Handy–Bessis bounds for a planar rotor in the potential sin 2φ − 6 cos 3φ

A planar rotor has H = n² + V in units of its rotational constant, with V = sin 2φ − 6 cos 3φ and n = −i d/dφ on functions of period 2π. V has a local minimum of −6.87 at φ ≈ 2.11; a local minimum of −6.04 at φ ≈ −0.0370; a local minimum of −5.14 at φ ≈ −2.07; a local maximum of 5.14 at φ ≈ −1.07; a local maximum of 6.04 at φ ≈ −3.10; a local maximum of 6.87 at φ ≈ 1.03. Bound the lowest level, E₀.

Bounds, including derived ones, are rounded outwards (lower ones down, upper ones up). Widths come from the printed numbers.

The lowest state has no node, so cₜ = ∫ψ cos tφ dφ and sₜ = ∫ψ sin tφ dφ are the moments of a positive measure. For a test function h, (H − E)h = R with
  R = −h″ + (sin 2φ − 6 cos 3φ − E)h.
At E = E₀, ∫Rψ dφ = 0. Taking h = cos tφ and sin tφ gives
  −3cₜ₊₃ + [t² − E]cₜ − 3cₜ₋₃ + 0.5sₜ₊₂ − 0.5sₜ₋₂ = 0
  −0.5cₜ₊₂ + 0.5cₜ₋₂ − 3sₜ₊₃ + [t² − E]sₜ − 3sₜ₋₃ = 0
With c₀ = 1, in terms of E, c₁, s₁, c₂, s₂ and s₃,
  c₃ = (−E + s₂)/6
  s₄ = (E + 6c₁ + 12s₁ − 12Es₁ + 35s₂)/36
  c₄ = (2c₁ − 2Ec₁ + s₁ − 6c₂ + s₃)/6
  s₅ = (6 − 2c₁ + 2Ec₁ + 35s₁ + 6c₂ + 48s₂ − 12Es₂ − s₃)/36
  c₅ = (E − 210c₁ + 12s₁ − 12Es₁ + 288c₂ − 72Ec₂ + 35s₂)/216

Their Toeplitz matrix must be positive. Where that fails, some h has R > 0, which the integral above forbids at E₀. The table has the best bounds found as more moments are used, each with an exactly checked h. Diagonalization guides the search for E. The interval's width is relative to the first excitation energy, E₁ − E₀ ≈ 0.648.

moments up to | matrix size | E₀ | width | seconds
harmonic 4 | 5 | [−6.45, 5.65] | 19 | 0.03
harmonic 6 | 7 | [−3.59, 0.04] | 5.6 | 0.04
harmonic 8 | 9 | [−3.11, −0.34] | 4.3 | 0.06
harmonic 10 | 11 | [−2.32, −1.99] | 0.51 | 0.08
harmonic 12 | 13 | [−2.187, −2.148] | 0.060 | 0.1
harmonic 14 | 15 | [−2.1702, −2.1657] | 0.0069 | 0.2
harmonic 16 | 17 | [−2.16809, −2.16777] | 4.9×10⁻⁴ | 0.2
harmonic 20 | 21 | [−2.1679285, −2.1679272] | 2.0×10⁻⁶ | 0.4
harmonic 24 | 25 | [−2.167927873, −2.167927871] | 3.1×10⁻⁹ | 0.7

E₀ is concave in the coefficient of cos 3φ in V, with slope ⟨cos 3φ⟩. The same method gives E₀ ≥ −2.19043485 at −6.04 and E₀ ≥ −2.14548431 at −5.96. The chords to E₀ ≤ −2.167927871 at −6 put ⟨cos 3φ⟩ in [0.5610, 0.5627], and diagonalization gives 0.5619.

Perturbation theory about the free rotor multiplies its lowest state by 1 + h₁ + h₂ + …, with
  h₁ = (−3 sin 2φ + 8 cos 3φ)/12
  h₂ = (31200 sin φ − 225 cos 4φ − 1248 sin 5φ + 1600 cos 6φ)/28800
Its energy term vanishes at orders 3 and 5. Its partial sums, of the terms as rounded, compare with the best bounds on E₀ as follows.

order | energy term | sum | (sum − nearer bound)/(E₁ − E₀)
0 and 1 | 0 | 0 | 3.3
2 | −2.125 | −2.1250 | 0.066
4 | ≈ −0.1277 | −2.2527 | −0.13
6 | ≈ −0.2545 | −2.5072 | −0.52

Let E* be the lowest level for V = 0.5 sin 2φ − 6 cos 3φ. With test functions h,
  R = −h″ + (0.5 sin 2φ − 6 cos 3φ − E)h
  −3cₜ₊₃ + [t² − E]cₜ − 3cₜ₋₃ + 0.25sₜ₊₂ − 0.25sₜ₋₂ = 0
  −0.25cₜ₊₂ + 0.25cₜ₋₂ − 3sₜ₊₃ + [t² − E]sₜ − 3sₜ₋₃ = 0
  c₃ = (−2E + s₂)/12
  s₄ = (2E + 12c₁ + 48s₁ − 48Es₁ + 143s₂)/144
  c₄ = (4c₁ − 4Ec₁ + s₁ − 12c₂ + s₃)/12
Moments up to harmonic 24 put E* in [−1.867681384, −1.867681382], and E* − E₀ in [0.300246487, 0.300246491].